Density-matrix bounds for sulfine (H₂CSO) as the C–H1 bond stretches, (8e, 8o)

The model geometry is planar Cs, with these bond lengths in Å: C–S 1.62; S–O 1.49; C–H1 1.09; C–H2 1.09. Angles: O–S–C 115°, H1–C–S 117°, H2–C–S 123°. Dihedral: H1–C–S–O 180°. From there C–H1 is set to r = 0.9, 1.09, 1.3, 1.6, 1.9, 2.2 and 2.7 Å, the pieces moving rigidly. At each point H is the Coulomb Hamiltonian of 8 electrons in the 8 natural orbitals of a ¹A′ CASSCF/def2-SVP solution, with 12 inner orbitals (10 a′, 2 a″) kept full. This finite model is defined by its integrals in double precision, and its lower bounds say nothing about the continuum.

Orbitals at 1.09 Å (Cs labels; main atomic weights):
1 (a′): σ(C–H); C 2s 30%, H1 1s 24%, C 2p 23%
2 (a′): σ(C–H); C 2p 55%, H2 1s 22%
3 (a′): σ(S–O); O 2p 61%, S 3p 25%
4 (a″): nonbonding π; O 2p 75%, C 2p 20%
5 (a″): π*(C–S, S–O); S 3p 33%, C 2p 33%, non-valence 16%
6 (a′): σ*(S–O); S 3p 34%, O 2p 26%, S 3s 13%, non-valence 12%
7 (a′): σ*(C–H); H2 1s 28%, C 2s 28%, H1 1s 25%
8 (a′): σ*(C–H); C 2p 38%, H1 1s 27%, H2 1s 26%

E(r) is H's lowest singlet eigenvalue, in millihartree (mEh) from −511.103 hartree. The correlation energy will mean its depth below the restricted Hartree–Fock solution of H that is reached from Φ, the closed-shell determinant of these orbitals with most weight in that state. How do the lower bounds hold up along this path, and do MP2 or coupled cluster fall below them?

Energy bounds are rounded outwards (lower ones down, upper ones up), and MP2, CCSD and CCSD(T) energies towards E. The bounds' gaps, and the percentages that follow, come from the printed numbers.

⟨H⟩ is linear in the one- and two-electron density matrices (the moments), so its minimum under conditions that every state obeys is a lower bound, here certified in interval arithmetic. The minimizing moments are called the optimum. With annihilators a, occupations n = a†a and their total N, ⟨B†B⟩ ≥ 0 for any linear combination B of monomials aa (D), a†a† (Q) or a†a (G). For aaa (T1) or a†aa (T2), the three-electron terms cancel in ⟨B†B + BB†⟩ ≥ 0. The moments are spin-invariant, and obey the sum rules ⟨X(N − 8)⟩ = ⟨XS_z⟩ = 0 for X = 1 or a†a.

Full CI gives the trial state Ψ (¹A′), which is numerically exact, so the gaps below are the lower bounds' own slack.
r | natural occupations | weight of Φ | correlation energy | E ≤
0.9 Å | 1.99 1.98 1.97 1.94 0.06 0.03 0.02 0.01 | 0.94 | 98.0 | −64.974
1.09 Å | 1.98 1.98 1.97 1.94 0.06 0.03 0.02 0.02 | 0.94 | 103 | −103.585
1.3 Å | 1.98 1.97 1.96 1.94 0.06 0.04 0.03 0.02 | 0.93 | 109 | −86.337
1.6 Å | 1.98 1.97 1.93 1.92 0.08 0.07 0.03 0.02 | 0.91 | 123 | −35.939
1.9 Å | 1.98 1.97 1.92 1.83 0.17 0.08 0.03 0.02 | 0.86 | 142 | 9.632
2.2 Å | 1.98 1.97 1.91 1.70 0.31 0.09 0.03 0.02 | 0.79 | 167 | 40.788
2.7 Å | 1.98 1.97 1.90 1.42 0.59 0.10 0.03 0.02 | 0.65 | 216 | 65.317

Lower bounds, with each gap as a share of the correlation energy:
r | DQ | DQG | DQG+T1 | DQG+T1+T2
0.9 Å | −474 (417%) | −70.80 (5.9%) | −66.942 (2.0%) | −65.263 (0.29%)
1.09 Å | −631 (512%) | −110.20 (6.4%) | −105.72 (2.1%) | −103.901 (0.31%)
1.3 Å | −731 (591%) | −93.96 (7.0%) | −88.76 (2.2%) | −86.703 (0.34%)
1.6 Å | −799 (620%) | −45.40 (7.7%) | −39.04 (2.5%) | −36.425 (0.40%)
1.9 Å | −801 (571%) | −2.01 (8.2%) | 5.63 (2.8%) | 8.957 (0.48%)
2.2 Å | −796 (501%) | 27.32 (8.1%) | 36.15 (2.8%) | 39.952 (0.50%)
2.7 Å | −808 (404%) | 50.51 (6.9%) | 60.39 (2.3%) | 64.375 (0.44%)
mean seconds | 0.1 | 0.2 | 0.5 | 4.0

Next is the DQG optimum, uncertified. An eigenvalue is the least value of a condition's mean square over B with coefficients of norm 1 (– if above −10⁻⁵).
r | DQG gap | largest difference from Ψ's occupations | T1 eigenvalue | T2 eigenvalue | gap closed by T1
0.9 Å | 5.826 | 0.0055 | −0.0042 | −0.0063 | 66%
1.09 Å | 6.615 | 0.0061 | −0.0049 | −0.0074 | 68%
1.3 Å | 7.623 | 0.0070 | −0.0063 | −0.0091 | 68%
1.6 Å | 9.461 | 0.0092 | −0.0084 | −0.012 | 67%
1.9 Å | 11.642 | 0.013 | −0.011 | −0.015 | 66%
2.2 Å | 13.468 | 0.018 | −0.013 | −0.019 | 66%
2.7 Å | 14.807 | 0.027 | −0.017 | −0.023 | 67%

At 1.09 Å, Ψ has the leading weights |22220000⟩ 0.940, |22202000⟩ 0.020, |22111100⟩ 0.013 (digits are occupations of that point's natural orbitals, in order). The DQG optimum violates T1, for example on orbitals 1 [σ(C–H)], 4 [nonbonding π] and 5 [π*(C–S, S–O)]. Take B₁ = a₅↑a₁↓a₁↑ and B₂ = a₅↑a₄↓a₄↑ (braces are anticommutators).
rounded mean of | Ψ | DQG
{B₁†, B₁} = n₁↑n₁↓n₅↑ + (1−n₁↑)(1−n₁↓)(1−n₅↑) = 1 − n₁↑ − n₁↓ − n₅↑ + n₁↑n₁↓ + n₁↑n₅↑ + n₁↓n₅↑ | 0.0320 | 0.0273
{B₂†, B₂} = n₄↑n₄↓n₅↑ + (1−n₄↑)(1−n₄↓)(1−n₅↑) | 0.0004 | −0.0005
{B₁†, B₂} = [n₅↑ + (1−n₅↑)]a†₁↑a†₁↓a₄↓a₄↑ = a†₁↑a†₁↓a₄↓a₄↑ | 0.0014 | 0.0066
The last column's −0.0005 for B₂ is already impossible, and the cross term makes it worse. For B = B₁ − 3B₂, ⟨B†B + BB†⟩ = 0.0273 − 9×0.0005 − 6×0.0066 = −0.0168, against 0.0272 in Ψ. Alone, this 2×2 block gives E ≥ −110.05, closing 2.3% of the gap.

That optimum also violates T2, for example on orbitals 1 [σ(C–H)], 4 [nonbonding π], 5 [π*(C–S, S–O)] and 7 [σ*(C–H)]. Take B₁ = a†₁↓a₄↓a₄↑ and B₂ = a†₇↑a₅↑a₄↑.
rounded mean of | Ψ | DQG
{B₁†, B₁} = (1−n₁↓)n₄↑n₄↓ + n₁↓(1−n₄↑)(1−n₄↓) = n₁↓ − n₁↓n₄↑ − n₁↓n₄↓ + n₄↑n₄↓ | 0.0288 | 0.0238
{B₂†, B₂} = n₄↑n₅↑(1−n₇↑) + (1−n₄↑)(1−n₅↑)n₇↑ | 0.0006 | 0.0000
{B₁†, B₂} = [n₄↑ + (1−n₄↑)]a†₄↓a†₇↑a₅↑a₁↓ = a†₄↓a†₇↑a₅↑a₁↓ | −0.0019 | −0.0068
In the last column B₂ has a mean square of about zero, which by Cauchy–Schwarz leaves no room for such a cross term. For B = B₁ + 3B₂, ⟨B†B + BB†⟩ = 0.0238 + 9×0.0000 − 6×0.0068 = −0.0170, against 0.0228 in Ψ. Alone, this 2×2 block gives E ≥ −110.11, closing 1.4% of the gap.

At 2.7 Å, where the DQG gap is largest in mEh, Ψ has the leading weights |22220000⟩ 0.652, |22202000⟩ 0.266, |22020200⟩ 0.025. The DQG optimum violates T1, for example on orbitals 3 [nonbonding π] and 6 [π*(C–S, S–O)]. For B = a₆↑a₃↓a₃↑, {B†, B} = n₃↑n₃↓n₆↑ + (1−n₃↑)(1−n₃↓)(1−n₆↑) = 1 − n₃↑ − n₃↓ − n₆↑ + n₃↑n₃↓ + n₃↑n₆↑ + n₃↓n₆↑ has the mean 0.001 in Ψ, but −0.006 in that optimum. Alone, this inequality gives E ≥ 50.81, closing 2.0% of the gap.

That optimum also violates T2, for example on orbitals 3 [nonbonding π], 5 [σ*(C–H1)] and 6 [π*(C–S, S–O)]. For B = a†₅↓a₆↑a₃↑, {B†, B} = n₃↑(1−n₅↓)n₆↑ + (1−n₃↑)n₅↓(1−n₆↑) = n₅↓ − n₃↑n₅↓ + n₃↑n₆↑ − n₅↓n₆↑ has the mean 0.001 in Ψ, but −0.006 in that optimum. Alone, this inequality gives E ≥ 50.59, closing 0.5% of the gap.

MP2, CCSD (iterated from the CISD amplitudes) and CCSD(T) are floating-point values for the same H, on the restricted Hartree–Fock solution that Φ relaxes to. A ? means that the printed bounds do not decide. Unmarked values lie above E.
r | HOMO–LUMO gap (hartree) | MP2 | CCSD | CCSD(T)
0.9 Å | 0.72 | −47.7 | −63.97 | −64.57
1.09 Å | 0.72 | −84.6 | −102.53 | −103.17
1.3 Å | 0.70 | −64.6 | −85.11 | −85.90
1.6 Å | 0.62 | −8.2 | −34.21 | −35.41
1.9 Å | 0.48 | 46.6 | 12.3 | 10.28
2.2 Å | 0.39 | 90.2 | 44.9 | 41.38
2.7 Å | 0.29 | 135.8 | 71.8 | 64.43 ?
None of the values shown falls below a lower bound.

One point's lower bound and another's upper bound enclose E(2.7 Å) − E(1.09 Å), which the trial energies put at 168.902.
conditions | at least | at most | width over that
DQG | 50.51 − (−103.585) = 154.095 | 65.317 − (−110.20) = 175.517 | 13%
DQG+T1 | 60.39 − (−103.585) = 163.975 | 65.317 − (−105.72) = 171.037 | 4.2%
DQG+T1+T2 | 64.375 − (−103.585) = 167.96 | 65.317 − (−103.901) = 169.218 | 0.74%
DQG proves that 1.09 Å is the lowest of these points in this orbital space, whereas DQ cannot rule out 0.9 Å, 1.3 Å, 1.6 Å, 1.9 Å, 2.2 Å or 2.7 Å.